The vorticity at which a superconducting disc nucleates in a non-uniform field

The linearized Ginzburg–Landau operator H = (−i∇ − A)² acts on the continuum disc r < 1, with ∂ψ/∂r = 0 at r = 1. The field is B = −2 + 4r², plus a line of 0.25 flux quanta at the centre, where ψ vanishes, so A_φ = 0.25/r − r + r³. Which angular factor e^(imφ) has the lowest level E, and what is E?

Bounds are rounded outwards (lower ones down, upper ones up). Gaps come from the printed numbers.

The enclosed flux is Φ = 0.25 − r² + r⁴ quanta, and sector m has the potential (m − Φ)²/r². Since 0 ≤ Φ ≤ 0.25, any m < 0 or m > 1 has a higher potential everywhere than the nearer of those two, and can't be lowest. Put x = r² and write the radial function as r^|m − 0.25| f(x). For f > 0 obeying the boundary conditions, a sector's lowest level lies within the range of Hf/f (Barta). When its numerator and denominator are expanded in x^j(1 − x)^(n − j), with n the larger degree, Hf/f is a weighted mean of the ratios of their coefficients. Numerical solutions suggest separating the sectors at 2.

m = 0: Hf = [−8x f″ − 10f′ − (1 − 3x + 4x² − 2x³)f]/2, with f′(1) = −(1/8)f(1).
  f = 9 − x, f′ = −1,
  Hf/f = (1 + 28x − 39x² + 22x³ − 2x⁴)/(18 − 2x).
The ratios are 1/18 ≈ 0.06, 32/70 ≈ 0.46, 51/102 ≈ 0.50, 32/66 ≈ 0.48, 10/16 ≈ 0.63, all below 2.

m = 1: Hf = [−8x f″ − 14f′ + (3 − x − 4x² + 2x³)f]/2, with f′(1) = −(3/8)f(1).
  f = 11 − 3x, f′ = −3,
  Hf/f = (75 − 20x − 41x² + 34x³ − 6x⁴)/(22 − 6x).
The ratios are 75/22 ≈ 3.41, 280/82 ≈ 3.41, 349/114 ≈ 3.06, 192/70 ≈ 2.74, 42/16 ≈ 2.63, all above 2.

So the ground state has m = 0. Polynomials fitted to flatten Hf/f about the numerical energies, checked exactly, for it and for m = 1, which lies about 2.54 higher:
degree | E ≥ | E ≤ | m = 1 level ≥ | ≤ | E's gap/splitting | seconds
3 | 0.406 | 0.478 | 2.938 | 3.020 | 0.028 | 0.008
4 | 0.4405 | 0.4437 | 2.9761 | 2.9808 | 0.0013 | 0.01
6 | 0.442118 | 0.442157 | 2.978481 | 2.978499 | 1.5e-5 | 0.01
8 | 0.44213745 | 0.44213762 | 2.97849009 | 2.97849023 | 6.7e-8 | 0.02

The candidate sectors' lowest levels are about 0.442 (m = 0) and 2.978 (m = 1).

The lowest sector as B is scaled, with the flux line fixed:
factor | m | lower | upper
0.3 | 0 | 0.5293 | 0.5294
0.55 | 0 | 0.4889 | 0.4890
0.85 | 0 | 0.4540 | 0.4541
1 | 0 | 0.4421 | 0.4422
1.1 | 0 | 0.4362 | 0.4363
So E is lower at factor 0.55 than at 0.3, although the field is stronger.